Order of two Bloch levels at S in a rectangular lattice with plane group p2mm

A particle in the infinite continuum has H = −∇² + V, with

V = 0.2 C₁ + 0.4 C₂
C₁ = cos x
C₂ = cos x cos y

The coordinates are the phases bᵢ·r of the cell's reciprocal basis, so ∇² = ∂x² + 0.5∂y², with energies in units of ħ²b₁²/2m. Reciprocal vectors G = (h, j) have integer entries, and |G|² = h² + 0.5j².

At Bloch vector k = (1/2, 1/2), sector A is even under (x, y) → (−x, y) and (x, −y). Sector B is even under (−x, y), and odd under (x, −y). Bound their lowest levels, E_A and E_B, and Δ = E_B − E_A.

Bounds are rounded outwards (lower ones down, upper ones up). Percentages, and bounds on Δ for this V, come from the printed numbers.

Term by term, V ≥ v = −(0.2×1 + 0.4×1) = −0.6.

Sector A has symmetrized waves of kinetic energy 0.375, 1.375, 2.375, …, of which six are needed.

function | kinetic energy t | mean square
f₁ = cos(x/2) cos(y/2) | 0.375 | 1/4
f₂ = cos(x/2) cos(3y/2) | 1.375 | 1/4
f₃ = cos(3x/2) cos(y/2) | 2.375 | 1/4
f₄ = cos(3x/2) cos(3y/2) | 3.375 | 1/4
f₅ = cos(5x/2) cos(y/2) | 6.375 | 1/4
f₆ = cos(5x/2) cos(3y/2) | 7.375 | 1/4

C₁f₁ = (1/2) f₁ + (1/2) f₃
C₂f₁ = (1/4) f₁ + (1/4) f₂ + (1/4) f₃ + (1/4) f₄
Vf₁ = 0.2 f₁ + 0.1 f₂ + 0.2 f₃ + 0.1 f₄
C₁f₃ = (1/2) f₁ + (1/2) f₅
C₂f₃ = (1/4) f₁ + (1/4) f₂ + (1/4) f₅ + (1/4) f₆
Vf₃ = 0.2 f₁ + 0.1 f₂ + 0.2 f₅ + 0.1 f₆

So f₁ has energy θ = 0.375 + 0.2 = 0.575, and squared couplings (after normalization) w₂ = 0.1² = 0.01, w₃ = 0.2² = 0.04 and w₄ = 0.1² = 0.01. Orthogonal to f₁ and f₃, H ≥ t + v ≥ 1.375 − 0.6 = 0.775. So E = 0.5173 is a lower bound if the Schur complement of H − E on f₁ and f₃ is nonnegative. Each other function lowers that by at most the product of its couplings over t + v − E, which leaves 1/4 × [[a, b], [b, c]], with
a = 0.0577 − 0.01/0.2577 − 0.01/2.2577 ≥ 0.01446
c = 1.8577 − 0.01/0.2577 − 0.04/5.2577 − 0.01/6.2577 ≥ 1.80968
|b| = |0.2 − 0.01/0.2577| ≤ 0.1612
As a > 0 and ac ≥ b², E_A ≥ 0.5173. From above, f₁ + u f₃ has energy (0.575 + 0.4 u + 2.375 u²)/(1 + u²), and u = −0.11 gives E_A ≤ 0.5531.

Sector B starts at t = 0.375, 1.375, 2.375, …, of which six are needed.

function | t | mean square
g₁ = cos(x/2) sin(y/2) | 0.375 | 1/4
g₂ = cos(x/2) sin(3y/2) | 1.375 | 1/4
g₃ = cos(3x/2) sin(y/2) | 2.375 | 1/4
g₄ = cos(3x/2) sin(3y/2) | 3.375 | 1/4
g₅ = cos(x/2) sin(5y/2) | 3.375 | 1/4
g₆ = cos(3x/2) sin(5y/2) | 5.375 | 1/4

C₁g₁ = (1/2) g₁ + (1/2) g₃
C₂g₁ = −(1/4) g₁ + (1/4) g₂ − (1/4) g₃ + (1/4) g₄
Vg₁ = 0.1 g₂ + 0.1 g₄
C₁g₂ = (1/2) g₂ + (1/2) g₄
C₂g₂ = (1/4) g₁ + (1/4) g₃ + (1/4) g₅ + (1/4) g₆
Vg₂ = 0.1 g₁ + 0.1 g₂ + 0.1 g₃ + 0.1 g₄ + 0.1 g₅ + 0.1 g₆

Here θ = 0.375, and w₂ = 0.1² = 0.01 and w₄ = 0.1² = 0.01. Keeping g₁ and g₂, with E = 0.3624 below 2.375 − 0.6:
a = 0.0126 − 0.01/2.4126 ≥ 0.00845
c = 1.1126 − 0.01/1.4126 − 0.02/2.4126 − 0.01/4.4126 ≥ 1.09496
|b| = |0.1 − 0.01/2.4126| ≤ 0.09586
As a > 0 and ac ≥ b², E_B ≥ 0.3624. From above, g₁ + u g₂ has energy (0.375 + 0.2 u + 1.475 u²)/(1 + u²), and u = −0.09 gives E_B ≤ 0.3660.

So far −0.1907 ≤ Δ ≤ −0.1513, which already puts B lower. Now let P project on a sector's n functions of least kinetic energy, listed above or not. Ritz's upper bound ignores the rest. Schur's lower bound keeps the couplings to them, but lowers V to −0.6 among them. Aronszajn's lowers W = V + 0.6 ≥ 0 to WP(PWP)⁻¹PW, and also bounds the second level, which Temple's inequality needs.

sector | n | Ritz (upper) | Schur | Aronszajn | Temple | (upper − best lower)/splitting | time
A | 1 | 0.575 | 0.502 | 0.507 | 0.327 | 38% | 3 ms
A | 3 | 0.5446 | 0.5408 | 0.5408 | 0.5349 | 2.1% | 3 ms
A | 8 | 0.541566 | 0.541535 | 0.541536 | 0.541359 | 0.017% | 3 ms
A | 18 | 0.54153837 | 0.54153836 | 0.54153836 | 0.54153836 | 5.6×10⁻⁶% | 3 ms
B | 1 | 0.375 | 0.347 | 0.348 | 0.329 | 15% | 3 ms
B | 3 | 0.3660 | 0.3624 | 0.3625 | 0.3582 | 2.0% | 3 ms
B | 8 | 0.3631494 | 0.3631474 | 0.3631474 | 0.3631363 | 0.0011% | 3 ms

Hence −0.17839097 ≤ Δ ≤ −0.17838896, and B is lower. Among all the levels at this k (uncertified), E_A is band 4 and E_B is band 3.

First-order perturbation theory gives Δ = −0.2. Second order gives 0.575 − 0.01/1 − 0.04/2 − 0.01/3 ≈ 0.541667 for A, which is provably too high, by about 0.072% of |Δ|. For B it gives 0.375 − 0.01/1 − 0.01/3 ≈ 0.361667, which is provably too low, by about 0.83% of |Δ|.

With λV in place of V, the two unrounded second-order sums predict Δ ≈ −0.2 λ + 0.02 λ².

λ | predicted | certified Δ
−1 | 0.220 | [0.217, 0.218]
0.25 | −0.0488 | [−0.0488, −0.0487]
0.5 | −0.0950 | [−0.0948, −0.0947]
1 | −0.180 | [−0.179, −0.178]
2 | −0.320 | [−0.312, −0.311]
4 | −0.480 | [−0.441, −0.440]